An angle-dependent inverse-square term in three dimensions

(a) In polar coordinates in three dimensions, let K = −∇² + 4r² + V(θ)/r² with V = 2 + 10 cos θ + 2 cos²θ (ħ²/2m = 1). Decide whether K is bounded below on states with L_z = 1, and if so enclose its lowest energy E₀ there.
(b) As in (a), with V = 2 + 10 cos θ + 4 cos²θ.
(c) As in (a), with V = 1 + 10 cos θ + 16 cos²θ.

Bounds are rounded outwards (lower ones down, upper ones up). Gaps and percentages come from the rounded numbers as printed.

(a) Let Λ be the lowest level with L_z = 1 of the angular operator H = L² + V. The radial problem has Λ/r², so by Hardy's inequality K is bounded below in this sector if Λ > −1/4, and not if Λ < −1/4. Writing ψ = f(θ) sin θ e^(iϕ) turns H into −Δ + V on f, where Δf = f″ + 3f′ cot θ, with weight sin³θ, and V gains the constant 2. With c = cos θ ∈ [−1, 1] and the constant 2 included, V = 2c² + 10c + 4.

For real W(θ), integrating ‖f′ + Wf‖² by parts gives H = A†A + U, with A = d/dθ + W and U = V + div W − W², where div W = W′ + 3W cot θ. As A†A ≥ 0, Λ ≥ inf U, and a number lies under U if the difference can be written with no negative term. With W = (bc + a) sin θ, U = b²c⁴ + 2abc³ + (a² − b² + 5b + 2)c² + (−2ab + 4a + 10)c − a² − b + 4, and inf U is largest near a = −1.78 and b = −0.488. For W = (−12c/25 − 177/100) sin θ,
  div W = −12c²/5 − 177c/25 + 12/25 and W² = −144c⁴/625 − 1062c³/625 − 1161c²/400 + 1062c/625 + 31329/10000
  U = 144c⁴/625 + 1062c³/625 + 1001c²/400 + 763c/625 + 13471/10000
  U − 23/20 = (c + 3/8)²[(c + 1)(144c/625 + 162/125) + 1719/80000] + (c + 1)(c/128 + 3271/320000) + 329/204800 ≥ 0
so Λ ≥ 23/20 = 1.15.

Take f = 1 − 2c + 4c²/3, so that f′ = (2 − 8c/3) sin θ. Averaging over the normalized measure, ⟨cⁿ⁺²⟩/⟨cⁿ⟩ = (n + 1)/(n + 5) and odd moments vanish, so ⟨c²⟩ = 1/5, ⟨c⁴⟩ = 3/35 and ⟨c⁶⟩ = 1/21. Then
  norm = ⟨16c⁴/9 − 16c³/3 + 20c²/3 − 4c + 1⟩ = 16/105 + 4/3 + 1 = 87/35
  kinetic = ⟨−64c⁴/9 + 32c³/3 + 28c²/9 − 32c/3 + 4⟩ = −64/105 + 28/45 + 4 = 1264/315
  potential = ⟨32c⁶/9 + 64c⁵/9 − 296c⁴/9 + 112c³/3 − 34c²/3 − 6c + 4⟩ = 32/189 − 296/105 − 34/15 + 4 = −866/945
and Λ ≤ (1264/315 − 866/945)/(87/35) = 2926/2349 < 1.246.

So K is bounded below in this sector. Its Friedrichs extension has E₀ = 4(1 + √(Λ + 1/4)), which increases with Λ: E₀ ≥ 4(1 + √(7/5)) = 4 + 4√35/5 > 8.732 and E₀ ≤ 4(1 + √(14053/9396)) = 4 + 2√407537/261 < 8.892.

So 8.732 ≤ E₀ ≤ 8.892, a gap of 1.8% of E₀ itself. Numerically (uncertified) E₀ ≈ 8.8584. On the same scale the lower bound misses it by 1.4%, and the upper by 0.38%.

(b) With c = cos θ ∈ [−1, 1] and the constant 2 included, V = 4c² + 10c + 4.

With W = (bc + a) sin θ, U = b²c⁴ + 2abc³ + (a² − b² + 5b + 4)c² + (−2ab + 4a + 10)c − a² − b + 4, and inf U is largest near a = −1.65 and b = −0.690. For W = (−2c/3 − 49/30) sin θ,
  div W = −10c²/3 − 98c/15 + 2/3 and W² = −4c⁴/9 − 98c³/45 − 667c²/300 + 98c/45 + 2401/900
  U = 4c⁴/9 + 98c³/45 + 289c²/100 + 58c/45 + 1799/900
  U − 29/16 = (c + 7/20)²[(c + 1)(4c/9 + 64/45) + 757/7800] + (1/104)(c − 17/100)² ≥ 0
so Λ ≥ 29/16 = 1.8125.

Take f = 1 − 9c/5 + c², so that f′ = (9/5 − 2c) sin θ. Averaging over the normalized measure, ⟨cⁿ⁺²⟩/⟨cⁿ⟩ = (n + 1)/(n + 5) and odd moments vanish, so ⟨c²⟩ = 1/5, ⟨c⁴⟩ = 3/35 and ⟨c⁶⟩ = 1/21. Then
  norm = ⟨c⁴ − 18c³/5 + 131c²/25 − 18c/5 + 1⟩ = 3/35 + 131/125 + 1 = 1867/875
  kinetic = ⟨−4c⁴ + 36c³/5 + 19c²/25 − 36c/5 + 81/25⟩ = −12/35 + 19/125 + 81/25 = 2668/875
  potential = ⟨4c⁶ − 22c⁵/5 − 276c⁴/25 + 118c³/5 − 276c²/25 − 22c/5 + 4⟩ = 4/21 − 828/875 − 276/125 + 4 = 544/525
and Λ ≤ (2668/875 + 544/525)/(1867/875) = 10724/5601 < 1.9147.

So K is bounded below in this sector. Its Friedrichs extension has E₀ = 4(1 + √(Λ + 1/4)), which increases with Λ: E₀ ≥ 4(1 + √(33/16)) = 4 + √33 > 9.7445 and E₀ ≤ 4(1 + √(48497/22404)) < 9.8852.

So 9.7445 ≤ E₀ ≤ 9.8852, a gap of 1.4% of E₀ itself. Numerically (uncertified) E₀ ≈ 9.88135. On the same scale the lower bound misses it by 1.4%, and the upper by 0.039%.

(c) With c = cos θ ∈ [−1, 1] and the constant 2 included, V = 16c² + 10c + 3.

With W = (bc + a) sin θ, U = b²c⁴ + 2abc³ + (a² − b² + 5b + 16)c² + (−2ab + 4a + 10)c − a² − b + 3, and inf U is largest near a = −1.19 and b = −2.25. For W = (−9c/4 − 6/5) sin θ,
  div W = −45c²/4 − 24c/5 + 9/4 and W² = −81c⁴/16 − 27c³/5 + 1449c²/400 + 27c/5 + 36/25
  U = 81c⁴/16 + 27c³/5 + 451c²/400 − c/5 + 381/100
  U − 19/5 = (81/16)(c² + 8c/15 − 1/30)² + (1/40)(c − 2/5)² + 3/8000 ≥ 0
so Λ ≥ 19/5 = 3.8.

Take f = 1 − c, so that f′ = sin θ. Averaging over the normalized measure, ⟨cⁿ⁺²⟩/⟨cⁿ⟩ = (n + 1)/(n + 5) and odd moments vanish, so ⟨c²⟩ = 1/5 and ⟨c⁴⟩ = 3/35. Then
  norm = ⟨c² − 2c + 1⟩ = 1/5 + 1 = 6/5
  kinetic = ⟨−c² + 1⟩ = −1/5 + 1 = 4/5
  potential = ⟨16c⁴ − 22c³ − c² + 4c + 3⟩ = 48/35 − 1/5 + 3 = 146/35
and Λ ≤ (4/5 + 146/35)/(6/5) = 29/7 < 4.15.

So K is bounded below in this sector. Its Friedrichs extension has E₀ = 4(1 + √(Λ + 1/4)), which increases with Λ: E₀ ≥ 4(1 + √(81/20)) = 4 + 18√5/5 > 12.04 and E₀ ≤ 4(1 + √(123/28)) = 4 + 2√861/7 < 12.39.

So 12.04 ≤ E₀ ≤ 12.39, a gap of 2.9% of E₀ itself. Numerically (uncertified) E₀ ≈ 12.155. On the same scale the lower bound misses it by 0.95%, and the upper by 1.9%.